A particle in a floor plan of 15 rectangles

· · A · · ·
· · B C D ·
· · E F G H
· I J K L ·
M N O · · ·

The columns are 2, 2, 1, 1, 2 and 3 wide, and the rows, from the top, 3, 4, 2, 1 and 1 high. Bound the lowest eigenvalue λ of the continuum −∇² in the lettered region, with ψ = 0 on its walls. Is the five-point finite-difference eigenvalue a bound here?

Bounds are rounded outwards (lower ones down, upper ones up). Gaps and percentages come from the printed bounds.

Enlarging the region lowers λ, so the enclosing 11×11 box gives λ ≥ π²(1/121 + 1/121) ≥ 0.1631. Rounding it into a disc of the same area 44 also lowers it (Faber–Krahn), so λ ≥ 2.4048²π/44 ≥ 0.4129. Along a wall-to-wall chord of length ℓ, the kinetic energy is at least π²/ℓ² per unit probability. Summed over the axis-parallel chords through a point, 1/ℓ² is 1/121 + 1/49 = 170/5929 in E; 1/121 + 1/36 = 157/4356 in J; 1/49 + 1/49 = 2/49 in F and G; 1/49 + 1/36 = 85/1764 in K and L; 1/121 + 1/25 = 146/3025 in O; 1/121 + 1/16 = 137/1936 in B; and no less in A, C, D, H, I, M and N. So λ ≥ 170π²/5929 ≥ 0.2829.

The inscribed 4×7 rectangle BCDEFGJKL gives λ ≤ 65π²/784 ≤ 0.8183. A better trial state mixes the normalized ground states of two rectangles, each extended by zero: u₁ on BCDEFGJKL (4×7, level 0.8183) and u₂ on EFGH (7×2, level 2.669). Where they overlap, (∫uᵢuⱼ, ∫∇uᵢ·∇uⱼ) is (0.363, 0.147) for u₁u₂. These are rounded to the safe side, and ψ = 10u₁ + u₂ has ∫ψ² ≥ 108.26 and ∫|∇ψ|² ≤ 87.439, so λ ≤ 0.8077.

Hersch's method gives each shared edge its own number p, and adds p∫ψ² over that edge to the energy on one side and −p∫ψ² on the other, which changes nothing in total. Each rectangle then separates into intervals with these Robin coefficients at their ends (∞ at walls), and λ is at least the lowest rectangle's level. The table gives each interval's two coefficients and its ground state, with rounded constants and coordinates measured within the rectangle, and adds up the exact levels, each rounded down.

rectangle | x ends: ground state | y ends: ground state | level ≥
A | (∞, ∞): sin(πx) | (−3.02, ∞): sinh(3.02(3−y)) | 9.869 − 9.121 = 0.748
B | (∞, −0.79): sin(0.777x) | (0.05, 3.02): sin(0.392(4−y) + 0.13) | 0.604 + 0.153 = 0.757
C | (0.79, −0.04): cos(0.755x − 0.81) | (0.05, ∞): sin(0.422(4−y)) | 0.570 + 0.178 = 0.748
D | (0.04, ∞): sin(0.810(2−x)) | (−0.11, ∞): sin(0.307(4−y)) | 0.656 + 0.093 = 0.749
E | (∞, −0.79): sin(0.777x) | (0.49, −0.05): cos(0.387y − 0.90) | 0.604 + 0.149 = 0.753
F | (0.79, −0.07): cos(0.730x − 0.83) | (0.77, −0.05): sin(0.461y + 0.54) | 0.532 + 0.212 = 0.744
G | (0.07, 1.31): sin(0.620(2−x) + 0.44) | (1.01, 0.11): sin(0.605y + 0.54) | 0.384 + 0.366 = 0.750
H | (−1.31, ∞): sinh(1.31(3−x)) | (∞, ∞): sin(πy/2) | −1.714 + 2.467 = 0.753
I | (∞, −1.66): sinh(1.66x) | (0.58, ∞): sin(1.87(1−y)) | −2.741 + 3.501 = 0.760
J | (1.66, −0.38): sin(0.671x + 0.38) | (1.83, −0.49): sin(0.552y + 0.29) | 0.450 + 0.304 = 0.754
K | (0.38, −0.19): cos(0.333x − 0.85) | (∞, −0.77): sin(0.812y) | 0.110 + 0.659 = 0.769
L | (0.19, ∞): sin(0.891(2−x)) | (∞, −1.01): sinh(0.173y) | 0.792 − 0.031 = 0.761
M | (∞, −3.02): sinh(3.02x) | (∞, ∞): sin(πy) | −9.121 + 9.869 = 0.748
N | (3.02, −0.71): sinh(0.643x + 0.22) | (∞, −0.58): sin(1.08y) | −0.414 + 1.159 = 0.745
O | (0.71, ∞): sin(1.92(1−x)) | (∞, −1.83): sinh(1.72y) | 3.702 − 2.943 = 0.759

Hence λ ≥ 0.744, set by F. Subdividing tightens this. Each row below uses the optimal p on its grid for the lower bound, and Rayleigh–Ritz with piecewise biquadratic functions for the upper one. Graded parts grow as 1:3:5:… from both ends.

parts per side | numbers p | functions | lower | upper | gap/upper | time
1 | 19 | 39 | 0.750 | 0.784 | 4.3% | 10 ms
2 equal | 98 | 197 | 0.757 | 0.778 | 2.7% | 30 ms
4 equal | 436 | 873 | 0.7657 | 0.7754 | 1.3% | 60 ms
8 equal | 1832 | 3665 | 0.7702 | 0.7747 | 0.58% | 0.2 s
8 graded | 1832 | 3665 | 0.7723 | 0.7743 | 0.26% | 0.2 s
16 graded | 7504 | 15009 | 0.77361 | 0.77418 | 0.074% | 1.0 s

The certificate's 0.744 closes 92% of the gap between Faber–Krahn's 0.4129 and the upper bound 0.77418.

On a box, the five-point Laplacian always underestimates λ. On this region it gives, in floating point:

spacing | inner points | eigenvalue | verdict
1/2 | 133 | 0.77757 | too high
1/3 | 331 | 0.77755 | too high
1/4 | 617 | 0.77698 | too high
1/6 | 1453 | 0.77612 | too high
1/8 | 2641 | 0.77562 | too high
1/12 | 6073 | 0.77508 | too high
1/16 | 10913 | 0.77482 | too high

So it is not a lower bound here.